Squares of differential operators for a quartic dispersion

(a) On the line, with p = −i d/dx, let H = p⁴ + 6px²p + 3p² + x⁴ − 4x². Enclose E₀, the infimum of ⟨H⟩.
(b) As in (a), with H = p⁴ + 6px²p + 3p² + 2x⁴ − 4x².
(c) As in (a), with H = p⁴ + 6px²p + 3p² + 6x⁴ − 4x².

Bounds are rounded outwards (lower ones down, upper ones up). Gaps and percentages come from the rounded numbers as printed.

(a) H is real, so take ψ real. Products are reduced by parts: ∫fψψ′ = −½∫f′ψ², ∫fψ′ψ″ = −½∫f′ψ′² and ∫fψψ″ = ∫(½f″ψ² − fψ′²).

The squares
  ‖ψ″ − x²ψ + (11/5)ψ‖² = ⟨p⁴ + 2px²p − (22/5)p² + x⁴ − (22/5)x² + 71/25⟩
  4‖xψ′‖² = ⟨4px²p⟩
  (37/5)‖ψ′ + (8/37)xψ‖² = ⟨(37/5)p² + (64/185)x² − 8/5⟩
  (2/37)‖xψ‖² = ⟨(2/37)x²⟩
add up to ⟨H + 31/25⟩, so E₀ ≥ −31/25 = −1.24.

Mixing xψ′ into the squares does better:
  ‖ψ″ + x²ψ + (45/16)xψ′ + (7/8)ψ‖² = ⟨p⁴ + (1513/256)px²p − (73/16)p² + x⁴ − (107/16)x² + 39/128⟩
  (23/256)‖xψ′ + (10/23)ψ‖² = ⟨(23/256)px²p − 65/2944⟩
  (121/16)‖ψ′ + (72/121)xψ‖² = ⟨(121/16)p² + (324/121)x² − 9/2⟩
  (19/1936)‖xψ‖² = ⟨(19/1936)x²⟩
These add up to ⟨H − 97/23⟩, so E₀ ≥ 97/23 > 4.217.

The state e^(−x²/4) has ⟨p⁴⟩ = 3/16, ⟨px²p⟩ = 3/4, ⟨p²⟩ = 1/4, ⟨x⁴⟩ = 3 and ⟨x²⟩ = 1, so E₀ ≤ 3/16 + 9/2 + 3/4 + 3 − 4 = 71/16 < 4.438.

So 4.217 ≤ E₀ ≤ 4.438, a gap of 4.2% of the height above the least value of H's Weyl symbol (5.31). Numerically (uncertified) E₀ ≈ 4.3142. On the same scale the lower bounds −1.240 and 4.217 miss it by 105% and 1.8%, and the upper by 2.3%.

(b) The squares
  ‖ψ″ − (7/5)x²ψ + (9/5)ψ‖² = ⟨p⁴ + (14/5)px²p − (18/5)p² + (49/25)x⁴ − (126/25)x² + 11/25⟩
  (1/25)‖x²ψ − 2ψ‖² = ⟨(1/25)x⁴ − (4/25)x² + 4/25⟩
  (16/5)‖xψ′‖² = ⟨(16/5)px²p⟩
  (33/5)‖ψ′ + (14/33)xψ‖² = ⟨(33/5)p² + (196/165)x² − 14/5⟩
  (2/165)‖xψ‖² = ⟨(2/165)x²⟩
add up to ⟨H − 11/5⟩, so E₀ ≥ 11/5 = 2.2.

Mixing xψ′ into the squares does better:
  ‖ψ″ + (5/4)x²ψ + (11/4)xψ′ + ψ‖² = ⟨p⁴ + (81/16)px²p − (19/4)p² + (25/16)x⁴ − (125/16)x² + 3/4⟩
  (7/16)‖x²ψ + (9/7)xψ′‖² = ⟨(81/112)px²p + (7/16)x⁴ − (27/16)x²⟩
  (3/14)‖xψ′ + (7/6)ψ‖² = ⟨(3/14)px²p + 1/24⟩
  (31/4)‖ψ′ + (26/31)xψ‖² = ⟨(31/4)p² + (169/31)x² − 13/2⟩
  (3/62)‖xψ‖² = ⟨(3/62)x²⟩
These add up to ⟨H − 137/24⟩, so E₀ ≥ 137/24 > 5.70.

The state e^(−3x²/8) has ⟨p⁴⟩ = 27/64, ⟨px²p⟩ = 3/4, ⟨p²⟩ = 3/8, ⟨x⁴⟩ = 4/3 and ⟨x²⟩ = 2/3, so E₀ ≤ 27/64 + 9/2 + 9/8 + 8/3 − 8/3 = 387/64 < 6.05.

So 5.70 ≤ E₀ ≤ 6.05, a gap of 7.0% of the height above the least value of H's Weyl symbol (4.97). Numerically (uncertified) E₀ ≈ 5.970. On the same scale the lower bounds 2.20 and 5.70 miss it by 76% and 5.4%, and the upper by 1.6%.

(c) The squares
  ‖ψ″ − (29/12)x²ψ + (11/6)ψ‖² = ⟨p⁴ + (29/6)px²p − (11/3)p² + (841/144)x⁴ − (319/36)x² − 53/36⟩
  (23/144)‖x²ψ − (10/23)ψ‖² = ⟨(23/144)x⁴ − (5/36)x² + 25/828⟩
  (7/6)‖xψ′‖² = ⟨(7/6)px²p⟩
  (20/3)‖ψ′ + (69/80)xψ‖² = ⟨(20/3)p² + (1587/320)x² − 23/4⟩
  (13/320)‖xψ‖² = ⟨(13/320)x²⟩
add up to ⟨H − 1985/276⟩, so E₀ ≥ 1985/276 > 7.192.

Mixing xψ′ into the squares does better:
  ‖ψ″ + (12/5)x²ψ + (16/5)xψ′ + (7/5)ψ‖² = ⟨p⁴ + (136/25)px²p − 6p² + (144/25)x⁴ − (408/25)x² + 57/25⟩
  (6/25)‖x²ψ + (4/3)xψ′ − (2/3)ψ‖² = ⟨(32/75)px²p + (6/25)x⁴ − (32/25)x² + 8/25⟩
  (2/15)‖xψ′ + ψ‖² = ⟨(2/15)px²p⟩
  9‖ψ′ + (11/9)xψ‖² = ⟨9p² + (121/9)x² − 11⟩
  (7/45)‖xψ‖² = ⟨(7/45)x²⟩
These add up to ⟨H − 42/5⟩, so E₀ ≥ 42/5 = 8.4.

The state e^(−2x²/3) has ⟨p⁴⟩ = 4/3, ⟨px²p⟩ = 3/4, ⟨p²⟩ = 2/3, ⟨x⁴⟩ = 27/64 and ⟨x²⟩ = 3/8, so E₀ ≤ 4/3 + 9/2 + 2 + 81/32 − 3/2 = 851/96 < 8.865.

So 8.400 ≤ E₀ ≤ 8.865, a gap of 7.2% of the height above the least value of H's Weyl symbol (6.49). Numerically (uncertified) E₀ ≈ 8.8244. On the same scale the lower bounds 7.192 and 8.400 miss it by 25% and 6.5%, and the upper by 0.63%.